Three qubits on a chain with antisymmetric exchange, and two modes with longitudinal and transverse coupling

With Pauli matrices X, Y, Z and untruncated oscillators a and b, in units of a's quantum,
H = 0.5(Z₁ + Z₂ + Z₃) + 0.5(X₁Z₂ − Z₁X₂ + X₂Z₃ − Z₂X₃) + a†a + b†b + (0.2(Z₁ + Z₃) − 0.4Z₂)(a + a†) + 0.3(X₁ − X₃)(b + b†).
Bound the ground energy E from below, by sums of squares and by constraints on the ground state's moments.

Bounds are rounded outwards (lower ones down, upper ones up). Gaps and percentages come from the printed numbers, unless stated otherwise.

H is real. A Ritz state with up to 8 quanta gives E ≤ −2.34211338, which is S ≈ 0.310 below the uncoupled level at −2.032. Dropping the squares A†A with A = 0.2(Z₁ + Z₃) − 0.4Z₂ + a and A†A with A = 0.3(X₁ − X₃) + b leaves −0.42 + 0.5(Z₁ + Z₂ + Z₃) + 0.5(X₁Z₂ − Z₁X₂ + X₂Z₃ − Z₂X₃) + 0.16(Z₁Z₂ + Z₂Z₃) + 0.18X₁X₃ − 0.08Z₁Z₃, so E ≥ −2.4258, a gap of 0.27 S.

Any other squares A†A may be dropped too, if what remains acts on the qubits alone. Letting A combine a, a†, b, b† and qubit operators of the same symmetry gives −2.3453, closing 96% of that gap. Further terms in A, the best pair first, with the runners-up in brackets:
X₁Z₂X₃a and X₁Z₂X₃a†: −2.3438, 98% closed (in their place, the pair with X₁Z₂X₃b would reach about −2.3438 and that with iY₁Z₂a −2.3439).
iY₁Z₂b and iY₁Z₂b†: −2.3434, 98% closed (in their place, the pair with iZ₂Y₃b would reach about −2.3434 and that with iY₁b −2.3434).
Z₁Z₂b and Z₁Z₂b†: −2.34286, 99% closed (in their place, the pair with Z₁b would reach about −2.34286 and that with Z₁X₃b −2.34294).
iY₂X₃a and iY₂X₃a†: −2.34234, 99.7% closed (in their place, the pair with X₂X₃a would reach about −2.34237 and that with iY₂X₃b −2.34239).

Allowing every A that is linear in the oscillators is the same as minimizing ⟨H⟩ over moments of degree 2 with all ⟨A†A⟩ ≥ 0, and gives −2.3421178. An eigenstate also has ⟨[H, O]⟩ = 0, which that optimum violates. Of the most violated cases, these four gain most, with shares from unrounded bounds:
[H, Z₁Z₃b] = −0.3i(Y₁Z₃ − Z₁Y₃) − Z₁Z₃b − i(Y₁Z₂Z₃b − Z₁Z₂Y₃b) − 0.6i(Y₁Z₃b² + Y₁Z₃b†b − Z₁Y₃b² − Z₁Y₃b†b) has the mean −2.8e-4. Imposed alone, it closes under 1% of what is left.
[H, Z₁Z₃a] = −0.2(Z₁ + Z₃) + 0.4Z₁Z₂Z₃ − Z₁Z₃a − i(Y₁Z₂Z₃a − Z₁Z₂Y₃a) − 0.6i(Y₁Z₃ab + Y₁Z₃b†a − Z₁Y₃ab − Z₁Y₃b†a) has the mean 2.5e-4. Imposed alone, it closes under 1% of what is left.
[H, Y₁Z₂Y₃a] = 0.4Y₁Y₃ − 0.2i(X₁Z₂Y₃ + Y₁Z₂X₃) − i(Y₁Z₃a − Z₁Y₃a) − i(X₁Z₂Y₃a + Y₁Z₂X₃a) − Y₁Z₂Y₃a − 0.4i(X₁Z₂Y₃a² + X₁Z₂Y₃a†a + Y₁Z₂X₃a² + Y₁Z₂X₃a†a) − 0.6i(Y₁Z₂Z₃ab + Y₁Z₂Z₃b†a − Z₁Z₂Y₃ab − Z₁Z₂Y₃b†a) has the mean −2.2e-4. Imposed alone, it closes under 1% of what is left.
[H, Y₁Z₂Y₃b] = −0.3i(Y₁Z₂Z₃ − Z₁Z₂Y₃) − i(Y₁Z₃b − Z₁Y₃b) − i(X₁Z₂Y₃b + Y₁Z₂X₃b) − Y₁Z₂Y₃b − 0.4i(X₁Z₂Y₃ab + X₁Z₂Y₃a†b + Y₁Z₂X₃ab + Y₁Z₂X₃a†b) − 0.6i(Y₁Z₂Z₃b² + Y₁Z₂Z₃b†b − Z₁Z₂Y₃b² − Z₁Z₂Y₃b†b) has the mean 2.2e-4. Imposed alone, it closes under 1% of what is left.
A ground state has ⟨O†[H, O]⟩ ≥ 0 as well, since O cannot lower its energy. The cases that limit the fourth moments are
O = a²: ⟨0.4(Z₁a†²a + Z₃a†²a) − 0.8Z₂a†²a + 2a†²a²⟩ ≤ 0.
O = ab: ⟨0.3(X₁a†b†a − X₃a†b†a) + 0.2(Z₁a†b†b + Z₃a†b†b) − 0.4Z₂a†b†b + 2a†b†ab⟩ ≤ 0.
O = b²: ⟨0.6(X₁b†²b − X₃b†²b) + 2b†²b²⟩ ≤ 0.

In the table O runs over the products whose commutator fits the degree, and ⟨Oᵢ†[H, Oⱼ]⟩ is a positive matrix. A row keeps the bound from a subset of its constraints if that came out higher.
constraints | moments | lower bound | gap/S | time
degree 2: squares | 491 | −2.3421178 | 1.4e-5 | 0.2 s
and [H, O] | 491 | −2.3421159 | 8.1e-6 | 0.3 s
and O†[H, O] | 491 | −2.3421158 | 7.8e-6 | 1 s
degree 4: squares alone | 2263 | −2.3421178 | 1.4e-5 | 20 s
and O†[H, O] for O = a², ab, b² | 2263 | −2.34211369 | 1.0e-6 | 20 s
and [H, O] | 2263 | −2.34211356 | 5.8e-7 | 20 s
and O†[H, O] | 2263 | −2.34211356* | 5.8e-7 | 200 s
*Proved, but the solver was too inaccurate to tell whether these constraints give more.
Squares of degree 4 alone gain nothing, as their quartic terms cannot cancel. The solver's residuals are bounded with the ground state's ‖aᵏψ‖ ≤ 0.8ᵏ and ‖bᵏψ‖ ≤ 0.6ᵏ, which follow from taking those powers for O. Maximizing ⟨H⟩ under the last row's constraints gives E ≤ −2.342088 with no trial state.

With ⟨H⟩ held below the Ritz bound, the sixth row encloses these moments of the equal mixture of ground states:
moment | first row's optimum (uncertified) | proved
⟨Z₁⟩ | −0.378 | [−0.3785, −0.3783]
⟨Z₂⟩ | −0.917 | [−0.9166, −0.9165]
⟨Z₃⟩ | −0.378 | [−0.3785, −0.3783]
⟨X₁Z₂⟩ | −0.867 | [−0.8671, −0.8669]
⟨Z₁X₂⟩ | 0.259 | [0.2593, 0.2596]
⟨X₂Z₃⟩ | −0.259 | [−0.2596, −0.2593]
⟨Z₂X₃⟩ | 0.867 | [0.8669, 0.8671]
⟨Z₁a⟩ | 0.029 | [0.0288, 0.0289]
⟨Z₂a⟩ | 0.207 | [0.2067, 0.2068]